XY triangular-lattice fragment of six spins with a staggered mode

With Pauli matrices X, Y, Z, and no cut-off on the quanta, whose energy is the unit,
H = h + a†a + gV(a + a†), g = 0.2,
h = 0.5(X₁ + X₂ + X₃ + X₄ + X₅ + X₆) + 0.5(X₁X₂ + Y₁Y₂ + X₂X₃ + Y₂Y₃ + X₂X₆ + Y₂Y₆ + X₃X₄ + Y₃Y₄ + X₃X₅ + Y₃Y₅ + X₃X₆ + Y₃Y₆ + X₄X₅ + Y₄Y₅),
V = X₁ − X₂ + X₃ − X₄ − X₅ + X₆.
Enclose the lowest energy E.

Bounds are rounded outwards (lower ones down, upper ones up). Gaps come from the printed numbers.

h has the lowest level −3.589. With |A|² = A†A, dropping |a + gV|² leaves h − 0.04V² ≥ −3.965, where
V² = 6 − 2(X₁X₂ − X₁X₃ + X₁X₄ + X₁X₅ − X₁X₆ + X₂X₃ − X₂X₄ − X₂X₅ + X₂X₆ + X₃X₄ + X₃X₅ − X₃X₆ − X₄X₅ + X₄X₆ + X₅X₆).
The bound ignores the commutators
C = [h, V] = i(Y₁Z₂ − Z₁Y₂ − Y₂Z₃ + Z₂Y₃ − Y₂Z₆ + Z₂Y₆ + Y₃Z₄ − Z₃Y₄ + Y₃Z₅ − Z₃Y₅ − Y₃Z₆ − Z₃Y₆ + Y₄Z₅ + Z₄Y₅),
D = [V, C] = −4(Y₁Y₂ + Z₁Z₂ + Y₂Y₃ + Z₂Z₃ + Y₂Y₆ + Z₂Z₆ + Y₃Y₄ + Z₃Z₄ + Y₃Y₅ + Z₃Z₅ + Y₃Y₆ − Z₃Z₆ + Y₄Y₅ − Z₄Z₅),
C†C = 14 − 2(X₁X₂ − Y₁Y₃ − Z₁Z₃ − Y₁Y₆ − Z₁Z₆ + X₂X₃ − Y₂Y₃ + Z₂Z₃ − Y₂Y₄ − Z₂Z₄ − Y₂Y₅ − Z₂Z₅ + X₂X₆ − Y₂Y₆ + Z₂Z₆ + X₃X₄ − Y₃Y₄ + Z₃Z₄ + X₃X₅ − Y₃Y₅ + Z₃Z₅ − X₃X₆ − Y₃Y₆ − Z₃Z₆ − X₄X₅ − Y₄Y₅ − Z₄Z₅ − Y₄Y₆ + Z₄Z₆ − Y₅Y₆ + Z₅Z₆) + 2(Y₁Z₂Y₃Z₄ − Y₁Z₂Z₃Y₄ − Z₁Y₂Y₃Z₄ + Z₁Y₂Z₃Y₄ + Y₁Z₂Y₃Z₅ − Y₁Z₂Z₃Y₅ − Z₁Y₂Y₃Z₅ + Z₁Y₂Z₃Y₅ − Y₁Z₂Y₃Z₆ − Y₁Z₂Z₃Y₆ + Z₁Y₂Y₃Z₆ + Z₁Y₂Z₃Y₆ + Y₁Z₂Y₄Z₅ + Y₁Z₂Z₄Y₅ − Z₁Y₂Y₄Z₅ − Z₁Y₂Z₄Y₅ − Y₂Z₃Y₄Z₅ − Y₂Z₃Z₄Y₅ + Z₂Y₃Y₄Z₅ + Z₂Y₃Z₄Y₅ − Y₂Y₃Z₄Z₆ + Y₂Z₃Y₄Z₆ + Z₂Y₃Z₄Y₆ − Z₂Z₃Y₄Y₆ − Y₂Y₃Z₅Z₆ + Y₂Z₃Y₅Z₆ + Z₂Y₃Z₅Y₆ − Z₂Z₃Y₅Y₆ − Y₂Y₄Z₅Z₆ − Y₂Z₄Y₅Z₆ + Z₂Y₄Z₅Y₆ + Z₂Z₄Y₅Y₆ − Y₃Y₄Z₅Z₆ − Y₃Z₄Y₅Z₆ − Z₃Y₄Z₅Y₆ − Z₃Z₄Y₅Y₆).

Eigenstates have ⟨[H, Va]⟩ = ⟨(C − V)a − gV²⟩ = 0. Adding cg times this and its adjoint turns the square into |a + g(1 − c)V − gcC|², and leaves h − g²[(1 + c²)V² − c(1 − c)D + c²C†C]. Its lowest level, a lower bound on E for any c, is at least −3.955 at c = 0.03, −3.950 at 0.05, −3.944 at 0.1, −3.945 at 0.15 and −3.955 at 0.2 (near the best of eleven values tried, 30 ms in all). For c = 0.1 the operator is
h − 0.0404V² + 0.0036D − 0.0004C†C.

The adiabatic bound works with the coordinate q = (a + a†)/2 instead. The zero-point energy of an oscillator of frequency κ gives a†a ≥ (1 − κ²)q² − (1 − κ)/2, and what is left can be minimized at each q. The lowest level of h + 0.4qV is concave in q, so it lies above its chords, and its slope is at most 2.4 in size. At q = −1.4, −1.2, …, 1.4 it is at least −5.265, −4.872, −4.588, −4.316, −4.064, −3.844, −3.678, −3.589, −3.682, −3.964, −4.252, −4.546, −4.845, −5.146, −5.451. With κ = 0.35 the worst piece is −3.35 − 1.495q + 0.8775q² − 0.325, at q ≈ 0.852, so E ≥ −4.312. A finer and wider grid gives −4.312 at κ = 0.35, and a coherent state at q = 0.75 gives E ≤ −3.909.

Ritz gives −3.769 with 1 quantum, −3.882 with 2, −3.9202 with 4 and −3.9215130 with 8. From below, E ≥ x if every 64×64 pivot Fₙ = h + n − x − (n + 1)g²VFₙ₊₁⁻¹V is positive, where a completed square shows Fₙ ≥ n/2 for large n. With that and Ritz at 18 quanta, E is in [−3.9215132, −3.9215131] (0.1 s). Relative to the shift from h's level (≈ 0.333) the gaps are 13% (square), 6.8% (commutator) and 117% (adiabatic).

uncertified means | h | V² | D | C†C
lowest level at c = 0 | −3.39 | 14.28 | 9.34 | 15.35
at c = 0.1 | −3.39 | 14.42 | 8.95 | 15.42
Ritz state, with ⟨a†a⟩ ≈ 0.54 | −3.37 | 14.60 | 8.35 | 15.63

As g varies, with the lower bounds on the left:
g | square | commutator (c) | adiabatic (κ) | E | coherent state
0.05 | −3.609 | −3.604 (0.2) | −3.641 (0.92) | [−3.599, −3.598] | −3.589
0.1 | −3.670 | −3.650 (0.2) | −3.789 (0.65) | [−3.631, −3.630] | −3.593
0.15 | −3.782 | −3.738 (0.2) | −4.026 (0.5) | [−3.693, −3.692] | −3.678
0.2 | −3.965 | −3.944 (0.1) | −4.312 (0.35) | [−3.922, −3.921] | −3.909
0.3 | −5.104 | −5.070 (0.05) | −5.495 (0.1) | [−5.025, −5.024] | −5.011
0.4 | −7.507 | −7.475 (0.05) | −7.927 (0.05) | [−7.443, −7.442] | −7.436